Four spinless fermions in a box with a barrier, in one dimension

Four spinless fermions (ħ = m = 1) move in the continuum between hard walls at x = ±5, in the potential v(x) = 0.5χ[0.25, 0.75], where χ is 1 on its interval and 0 elsewhere. They have the Rydberg-dressed repulsion w(r) = 1/[1 + (r/2)⁶]. E is the lowest level, and E′ the second level.

Bounds, including those on one-particle levels, are rounded outwards (lower ones down, upper ones up). Gaps come from the printed numbers.

The lowest one-particle levels are:
orbital | free wavenumber | energy to first order in v | certified at least
1 | (1/10)π | 0.049 + 0.049 | 0.088
2 | (1/5)π | 0.197 + 0.005 | 0.202
3 | (3/10)π | 0.444 + 0.039 | 0.482
4 | (2/5)π | 0.790 + 0.018 | 0.808
5 | (1/2)π | 1.234 + 0.025 | 1.258
6 | (3/5)π | 1.777 + 0.032 | 1.809
7 | (7/10)π | 2.418 + 0.013 | 2.431
Dropping w gives E ≥ 0.088 + 0.202 + 0.482 + 0.808 = 1.580.

A preliminary trial state gives E ≤ 2.89. Bazley's inequality w ≥ P[P(w + c)⁻¹P]⁻¹P − c holds for any projection P and shift c > 0. If P keeps the orbital products with energy under the cutoff 2.89 + 6c, all others stay at or above 2.89, and a finite matrix gives the bound. Projected singly, the pairs in the orbitals (1,2,3,4), even or odd under exchange, would trade means for harmonic means:
pair | number | ⟨w⟩ | 1/⟨1/(w + 0.1)⟩ − 0.1
(1,2) odd | 1 | 0.399 − 0.289 ≈ 0.110 | 0.035
(1,3) odd | 1 | 0.435 − 0.183 ≈ 0.252 | 0.087
(1,4) odd | 1 | 0.395 − 0.078 ≈ 0.317 | 0.111
(2,3) odd | 1 | 0.379 − 0.137 ≈ 0.242 | 0.062
(2,4) odd | 1 | 0.412 − 0.109 ≈ 0.303 | 0.079
(3,4) odd | 1 | 0.376 − 0.143 ≈ 0.233 | 0.045
First order is about 1.580 + 0.110 + 0.252 + 0.317 + 0.242 + 0.303 + 0.233 ≈ 3.037. The cutoff 3.49 keeps eleven states and gives 2.689. The best trial state's main configurations in the first eight orbitals have these uncertified weights.
orbitals | energy | in that matrix's lowest state | in the best trial state
(1,2,3,4) | 0.088 + 0.202 + 0.482 + 0.808 = 1.580 | 0.8962 | 0.8897
(1,2,4,5) | 0.088 + 0.202 + 0.808 + 1.258 = 2.356 | 0.0749 | 0.0697
(1,2,3,6) | 0.088 + 0.202 + 0.482 + 1.809 = 2.581 | 0.0077 | 0.0114
(1,3,4,6) | 0.088 + 0.482 + 0.808 + 1.809 = 3.187 | 0.0130 | 0.0098
(2,3,4,5) | 0.202 + 0.482 + 0.808 + 1.258 = 2.750 | 0.0055 | 0.0051
(1,4,5,6) | 0.088 + 0.808 + 1.258 + 1.809 = 3.963 | left out | 0.0046
(1,2,4,7) | 0.088 + 0.202 + 0.808 + 2.431 = 3.529 | left out | 0.0023
all others | – | 0.0027 | 0.0074

Rayleigh–Ritz gives upper bounds, and gaps are relative to w's effect, 1.31.
c | cutoff | states | lower | upper | gap | time
0.1 | 3.49 | 11 | 2.68 | 2.93 | 19% | 30 ms
0.3 | 4.69 | 27 | 2.856 | 2.893 | 2.8% | 60 ms
0.7 | 7.09 | 89 | 2.8792 | 2.8881 | 0.68% | 60 ms
1.5 | 11.89 | 339 | 2.88594 | 2.88682 | 0.067% | 0.13 s
3 | 20.89 | 1293 | 2.886600 | 2.886684 | 0.0064% | 0.95 s
So 2.886600 ≤ E ≤ 2.886684. The trial state has ⟨Σw⟩ ≈ 1.18 and largest natural occupations 0.999, 0.999, 0.995, 0.994.

The same method encloses the other states.
state | bound without w | main orbitals and weight | lower | upper | minus E
second level | 2.030 | (1,2,3,5), 85% | 3.486846 | 3.486939 | [0.600162, 0.600339]
third level | 2.356 | (1,2,4,5), 73% | 3.906439 | 3.906536 | [1.019755, 1.019936]

Other repulsions give:
w | E | E′ − E
0.1/[1 + (r/2)⁶] | [1.72507, 1.72509] | [0.46791, 0.46795]
0.25/[1 + (r/2)⁶] | [1.93425, 1.93429] | [0.49237, 0.49246]
0.5/[1 + (r/2)⁶] | [2.26747, 2.26755] | [0.53060, 0.53078]
1.5/[1 + (r/2)⁶] | [3.45501, 3.45536] | [0.66294, 0.66509]